A sum of squares for a Heisenberg magnet on a graph of six sites and nine bonds

Site i has spin sᵢ and spin vector Sᵢ (ħ = 1). Enclose the lowest eigenvalue E₀ of
  H = −S₁·S₂ + S₁·S₃ + S₂·S₄ + S₂·S₅ − S₂·S₆ − S₃·S₄ + S₃·S₅ − S₃·S₆ + S₅·S₆, with all spins 1/2

Bounds are rounded outwards (lower ones down, upper ones up). Percentages come from the rounded numbers as printed.

The aim is to write the energy as a constant plus squares A†A, whose means cannot be negative. Write [i j] for 4Sᵢ·Sⱼ. For spins ½, [i j]² = 3 − 2[i j] and [i j][j k] + [j k][i j] = 2[i k]. H is unchanged by the site permutation (1 4)(2 3). Average the ground state over the group that this generates, and write ≃ between operators that then have equal means. Let K = 4H ≃ −2[1 2] + 2[1 3] + 2[2 5] − 2[2 6] + [5 6], and take
  A₁ = 7 + 2[1 3] − [2 3] − 4[3 4] − 3[3 6] − [4 5]
    A₁² = 142 + 20[1 3] − 16[2 3] − 88[3 4] − 60[3 6] − 16[4 5] − 4[1 2] − 16[1 4] − 12[1 6] − 4[1 3][4 5] + 8[2 4] + 6[2 6] + 2[2 3][4 5] + 24[4 6] + 8[3 5] + 6[3 6][4 5] ≃ 142 + 28[1 3] − 16[2 3] − 92[1 2] − 54[2 6] − 16[1 5] − 16[1 4] + 12[1 6] − 4[1 5][2 4] + 2[1 5][2 3] + 8[2 5] + 6[1 5][2 6]
  A₂ = 7 + [1 5] + 2[2 5] + 2[3 5] + [4 5] + 2[5 6]
    A₂² = 91 + 12[1 5] + 20[2 5] + 20[3 5] + 12[4 5] + 20[5 6] + 4[1 2] + 4[1 3] + 2[1 4] + 4[1 6] + 8[2 3] + 4[2 4] + 8[2 6] + 4[3 4] + 8[3 6] + 4[4 6] ≃ 91 + 24[1 5] + 40[2 5] + 20[5 6] + 8[1 2] + 8[1 3] + 2[1 4] + 8[1 6] + 8[2 3] + 16[2 6]
  A₃ = 6[1 5] − [2 3] + 2[2 4] + 6[4 5] + 2[4 6]
    A₃² = 243 − 72[1 5] − 12[1 5][2 3] + 24[1 5][2 4] + 72[1 4] + 24[1 5][4 6] − 2[2 3] − 4[3 4] − 12[2 3][4 5] − 4[2 3][4 6] − 8[2 4] + 24[2 5] + 8[2 6] − 72[4 5] + 24[5 6] − 8[4 6] ≃ 243 − 144[1 5] − 24[1 5][2 3] + 24[1 5][2 4] + 72[1 4] + 24[1 5][4 6] − 2[2 3] − 4[1 2] − 4[1 6][2 3] − 8[1 3] + 24[2 5] + 8[2 6] + 24[5 6] − 8[1 6]
  A₄ = [1 5] − 9[2 6] − 6[4 6]
    A₄² = 354 − 2[1 5] − 18[1 5][2 6] − 12[1 5][4 6] − 162[2 6] + 108[2 4] − 72[4 6] ≃ 354 − 2[1 5] − 18[1 5][2 6] − 12[1 5][4 6] − 162[2 6] + 108[1 3] − 72[1 6]
Let W = 6A₁² + 10A₂² + A₃² + 2A₄², and compare it with the energy term by term:
operator | coefficient in W | in 240K
[1 2] | 6·(−92) + 10·8 − 4 = −476 | −480
[1 3] | 6·28 + 10·8 − 8 + 2·108 = 456 | 480
[2 5] | 6·8 + 10·40 + 24 = 472 | 480
[2 6] | 6·(−54) + 10·16 + 8 + 2·(−162) = −480 | −480
[5 6] | 10·20 + 24 = 224 | 240
[2 3] | 6·(−16) + 10·8 − 2 = −18 | 0
[1 5] | 6·(−16) + 10·24 − 144 + 2·(−2) = −4 | 0
[1 4] | 6·(−16) + 10·2 + 72 = −4 | 0
[1 6] | 6·12 + 10·8 − 8 + 2·(−72) = 0 | 0
[1 5][2 4] | 6·(−4) + 24 = 0 | 0
[1 5][2 3] | 6·2 − 24 = −12 | 0
[1 5][2 6] | 6·6 + 2·(−18) = 0 | 0
[1 5][4 6] | 24 + 2·(−12) = 0 | 0
[1 6][2 3] | −4 | 0
1 | 6·142 + 10·91 + 243 + 2·354 = 2713 | 0
So 240K ≃ W − 2713 − 4[1 2] + 24[1 3] + 8[2 5] + 16[5 6] + 18[2 3] + 4[1 4] + 12[1 5][2 3] + 4[1 6][2 3] + 4[1 5]. As ⟨W⟩ ≥ 0 and each bracket is −3 or 1, 4E₀ ≥ (−2713 − 4 − 72 − 24 − 48 − 54 − 12 − 36 − 12 − 12)/240 = −2987/240 ≥ −12.4459.

For an upper bound, take 4a + b − c, where a = (1,3)(2,4)(5,6), b = (1,2)(3,6)(4,5), c = (1,5)(2,6)(3,4) are products of singlets (↑↓ − ↓↑)/√2. Between two of them, Sᵢ·Sⱼ is −3/4 or 3/4 times the overlap if their bonds link i to j in an odd or even number of steps, and otherwise 0. So
  ⟨a|H|a⟩ = (3/4)(−1 − 1 − 1) = −9/4
  ⟨a|b⟩ = −1/4, ⟨a|H|b⟩ = (−3/16)(1 − 1 − 1 + 1 + 1 + 1 + 1 + 1 − 1) = −9/16
  ⟨a|c⟩ = 1/4, ⟨a|H|c⟩ = (3/16)(1 − 1 − 1 + 1 + 1 + 1 + 1 + 1 − 1) = 9/16
  ⟨b|H|b⟩ = (3/4)(1 + 1) = 3/2
  ⟨b|c⟩ = −1/4, ⟨b|H|c⟩ = (−3/16)(1 − 1 − 1 + 1 + 1 + 1 + 1 + 1 − 1) = −9/16
  ⟨c|H|c⟩ = (3/4)(1 + 1) = 3/2
and ⟨H⟩ = [16·(−9/4) + 8·(−9/16) − 8·(9/16) + 3/2 − 2·(−9/16) + 3/2]/[16 + 8·(−1/4) − 8·(1/4) + 1 − 2·(−1/4) + 1] = −327/116 ≤ −2.8189.

Hence −3.1115 ≤ E₀ ≤ −2.8189, a gap of 10% of the trial energy's depth below the spectrum's mean (at 0). Numerically (uncertified) E₀ ≈ −2.8361, so the lower bound has 94% of the slack.